15 electrons in a two-dimensional parabolic dot

N = 15 electrons have H = Σ½(pᵢ² + rᵢ²) + ΣV(rᵢⱼ) on ℝ², in oscillator units, with V = 0.5/r for each of 105 pair distances r. The ratio of the oscillator length to the effective Bohr radius is thus 0.5. E is the ground-state energy.

Bounds are rounded outwards (lower ones down, upper ones up), and the constants in the Onsager bound in the safe direction. Gaps come from the printed numbers.

Filling shells gives 2 × 1 + 4 × 2 + 6 × 3 + 3 × 4 = 40 for V = 0, of which 39 is internal. Keeping fractions x of the internal kinetic energy and y of the trap leaves 39√(xy).

Tangent: convexity in r² gives 1/r ≥ 3/(2 × 2.65) − r²/(2 × 2.65³). Over 105 pairs that uses 15 × 0.5/2.65³ = 0.40302 of the trap, so E ≥ 1 + 39√0.59698 + 78.75/2.65, at least 60.85.

Pairs: give them 0.1 of the kinetic energy and 0.46 of the trap, as 0.2p²/15 + 0.46r²/30 + 0.5/r each. Its levels are certified to be at least 0.3204 if even and 0.3225 if odd, and the Young diagram [2⁷,1] allows the most even pairs, (105 − 42)/2 = 31.5. So E ≥ 1 + 39√(0.9 × 0.54) + 31.5 × 0.3204 + 73.5 × 0.3225 ≥ 61.98. Giving them everything, as Hall and Post do, yields 55.85.

Onsager: centre a countercharge 15 on the centre of mass, ρ = 0, with surface density ∝ √(3.5² − ρ²). In the plane its potential is at least 11.25π(1 − ρ²/24.5)/3.5, and its self-energy is 67.5π/3.5. Spreading each electron on a sphere of radius 3.5/√45 costs at most √45/3.5. As field energy is positive, ΣV + 0.41217 × ½Σρᵢ² ≥ 0.5 × (90.881 − 28.750) up to rounding, so E ≥ 1 + 39√0.58783 + 31.065, at least 61.96.

From above, average the C(8, 3) determinants of least quanta at internal frequency Ω. By relative quanta q, with 1/r in units of √(πΩ/2):
q | pairs | ⟨1/r⟩ | product
0 | 885/64 | 1 | 13.828
1 | 2475/56 | 1/2 | 22.098
2 | 5595/448 | 1/2 | 6.244
3 | 1395/56 | 3/8 | 9.342
4 | 2025/448 | 3/8 | 1.695
5 | 135/28 | 5/16 | 1.507
6 | 15/64 | 5/16 | 0.073
The sum is 54.787, so the energy is 1 + 19.5(Ω + 1/Ω) + 34.333√Ω, and Ω = 0.7 gives E ≤ 71.24.

Relative to the shift 71.24 − 40, the gaps are 33% for the tangent, 30% for pairs and 30% for Onsager, so 61.98 ≤ E ≤ 71.24.

For other N:
N | free | tangent point | tangent bound | radius | Onsager | Ω | upper
7 | 13 | 2.2 | 17.99 | 3.05 | 17.20 | 0.75 | 20.53
14 | 36 | 2.6 | 54.39 | 3.45 | 55.08 | 0.7 | 63.55
16 | 44 | 2.7 | 67.46 | 3.55 | 69.07 | 0.69 | 79.15
30 | 110 | 3.2 | 183.21 | 4.1 | 197.53 | 0.64 | 220.06